Moment hierarchy for the spin-1/2 Heisenberg model on the J₁–J₂ honeycomb lattice, J = (1, 0.8)

Spins 1/2 sit on the infinite J₁–J₂ honeycomb lattice. Its 2D cell has two sites (A1, A2), and A2(−1,0) is A2 shifted by (−1,0) cells. Each cell's nine bonds form two symmetry classes:
class 1, J₁ = 1: A1–A2, A1–A2(−1,0), A1–A2(0,−1) (first neighbours, making a connected net)
class 2, J₂ = 0.8: A1–A1(1,0), A1–A1(0,1), A1–A1(1,−1), A2–A2(1,0), A2–A2(0,1), A2–A2(1,−1) (second neighbours, making separate nets)
H = Σ J Sᵢ·Sⱼ counts each bond once, with ħ = 1. Bound the ground-state energy per site, e.

Bounds and proved ranges are rounded outwards (lower ends down, upper ends up). Gaps and percentages come from the printed numbers.

Let c₁, c₂ be the means of ⟨S·S⟩ over each class. Then e = 1.5 c₁ + 2.4 c₂. Adding angular momenta shows 3c₂ ≥ −3/4 on a triangle (A1, A1(1,0), A1(1,−1)) and 2c₁ + c₂ ≥ −3/4 on a triangle (A1, A2, A1(1,0)). Multiplying by 0.55 and 0.75 and summing gives e ≥ −0.9750.

Any state bounds e from above. These repeat a unit along the given cell vectors, perhaps with commuting or disjoint gates on top, so that interval arithmetic can evaluate them on the infinite lattice.
optimized unit | repeated by | e ≤
ten unentangled spins | (2,−3) (1,1) | −0.3390
ten spins with 45 commuting gates exp(−iθSᶻSᶻ), one a bond, in local axes | (2,−3) (1,1) | −0.4699
one 16-site cluster | (3,−2) (1,2) | −0.4696
one 16-site cluster joined by four 4-site gates | (2,−2) (1,3) | −0.4997

The matrix ⟨P†Q⟩ over any list of operators is positive semidefinite in every state. A ground state averaged over symmetries keeps its energy, so entries can be equated under translations and 12 point operations, and many vanish or coincide by spin symmetries and time reversal. Optimizing over the remaining entries, or moments, is a semidefinite program, whose dual certificate is verified in interval arithmetic. The list is centred on A1, with 1 included, and reach is the sum of an operator's sites' distances from the centre, in bonds. For example, with A1, A2, A1(1,0) as sites 0 to 2, the matrix's real part, summed over components, includes
P \ Q | S₀ | S₁ | S₂ | iS₀×S₁ | iS₀×S₂
S₀ | 3/4 | c₁ | c₂ | −c₁ | −c₂
S₁ | c₁ | 3/4 | c₁ | c₁ | 0
S₂ | c₂ | c₁ | 3/4 | 0 | c₂
iS₀×S₁ | −c₁ | c₁ | 0 | 3/8 − (1/2)c₁ | (1/2)c₁
iS₀×S₂ | −c₂ | 0 | c₂ | (1/2)c₁ | 3/8 − (1/2)c₂

rung | operators added (how many) | moments | e ≥ | relative gap to −0.4997 | uncertified c₁, c₂ | seconds
1 | Sᵢ to reach 1 (10) | 6 | −1.0172 | 104% | −0.16, −0.33 | <0.1
2 | Sᵢ to reach 3 (64) | 36 | −1.0172 | 104% | −0.16, −0.33 | <0.1
3 | Sᵢ·Sⱼ on bonds to reach 4 (102) | 190 | −0.7924 | 59% | −0.15, −0.24 | 0.1
4 | Sᵢ×Sⱼ on bonds to reach 3 (66) | 362 | −0.6074 | 22% | −0.15, −0.16 | 0.4
5 | rank-2 SᵢSⱼ on bonds to reach 3 (66) | 362 | −0.6074 | 22% | −0.15, −0.16 | 0.5
6 | products of spins two steps apart to reach 2 (126) | 897 | −0.5948 | 19% | −0.15, −0.15 | 2
7 | three-spin products to reach 2 (144) | 1172 | −0.5943 | 19% | −0.15, −0.16 | 3
8 | Sᵢ to reach 5 (166); Sᵢ·Sⱼ on bonds to reach 8 (420); Sᵢ×Sⱼ on bonds to reach 5 (177); rank-2 SᵢSⱼ on bonds to reach 8 (420) | 6516 | −0.5885 | 18% | −0.14, −0.15 | 120
Rank 2 is the symmetric traceless part of the tensor product, and pairs two steps apart get all three products. Three-spin products live on connected triples, as Sᵢ(Sⱼ·Sₖ) and Sᵢ·(Sⱼ×Sₖ). The levels of a triangle require 3c₂ ≥ −0.75, but rungs 1 and 2 have −0.99 and −0.99. Rung 3 has −0.72.

Starting from rung 7's −0.5943, each group of operators is either dropped or extended by one shell, and the extensions' gains were used to choose rung 8:
operators | e ≥ if dropped | next reach (how many) | moments | e ≥ if extended
Sᵢ | −0.6142 | 4 (109) | 1799 | −0.5916
Sᵢ·Sⱼ on bonds | −0.5944 | 5 (177) | 1462 | −0.5940
Sᵢ×Sⱼ on bonds | −0.6097 | 4 (102) | 1471 | −0.5936
rank-2 SᵢSⱼ on bonds | −0.5943 | 4 (102) | 1471 | −0.5943
products of spins two steps apart | −0.6061 | 3 (342) | 2166 | −0.5934
three-spin products | −0.5948 | not run | – | –
Dropping Sᵢ costs most, 0.0199 or 21% of that rung's gap. Of the extensions that were run, that of Sᵢ gains most, 0.0027 or 2.9% of that rung's gap. Adding Sᵢ·Sⱼ on bonds gained 0.2248 at first, but only 0.0001 of that is lost by dropping them now.

Rung 8 raises the −0.9750 worked out above to −0.5885, with a separate certificate that isn't printed. So −0.5885 ≤ e ≤ −0.4997, which is 0.1607 to 0.2495 below the unentangled state's −0.3390. Diagonalizing 20 sites with periods (4,−2) (1,2) gives an uncertified −0.5517. Minimizing and maximizing a mean under rung 7 and e ≤ −0.4997 bounds it too.
symmetry-averaged mean | rung 8, uncertified | best trial state | proved range
c₁ | −0.145 | −0.160 | −0.272 to −0.008
c₂ | −0.155 | −0.108 | −0.203 to −0.038
S·S on A1–A2(1,−1) (2 steps) | 0.129 | not run | −0.051 to 0.240
S·S on A1–A2(1,0) (2 steps) | 0.035 | not run | −0.105 to 0.133
S·S on A1–A2(2,−1) (3 steps) | −0.086 | not run | −0.237 to 0.135
S·S on A1–A2(1,1) (3 steps) | −0.087 | not run | ≥ −0.427
S·S on A1–A2(−2,−2) (4 steps) | 0.068 | not run | not run

At other values of the spin S, rung 7 and a state with commuting gates, its repeating unit and angles chosen afresh for each row, give these bounds, beside the rung's uncertified means, all divided by S²:
S | e/S² ≥ | e/S² ≤ | relative gap | c₁ | c₂ | S·S on A1–A2(1,−1)
1 | −1.8670 | −1.6128 | 16% | −0.40 | −0.52 | 0.46
3/2 | −1.6950 | −1.5260 | 11% | −0.34 | −0.49 | 0.45
2 | −1.6091 | −1.4830 | 8.5% | −0.31 | −0.48 | 0.44
5/2 | −1.5577 | −1.4574 | 6.9% | −0.29 | −0.47 | 0.43
3 | −1.5236 | −1.4404 | 5.8% | −0.28 | −0.46 | 0.43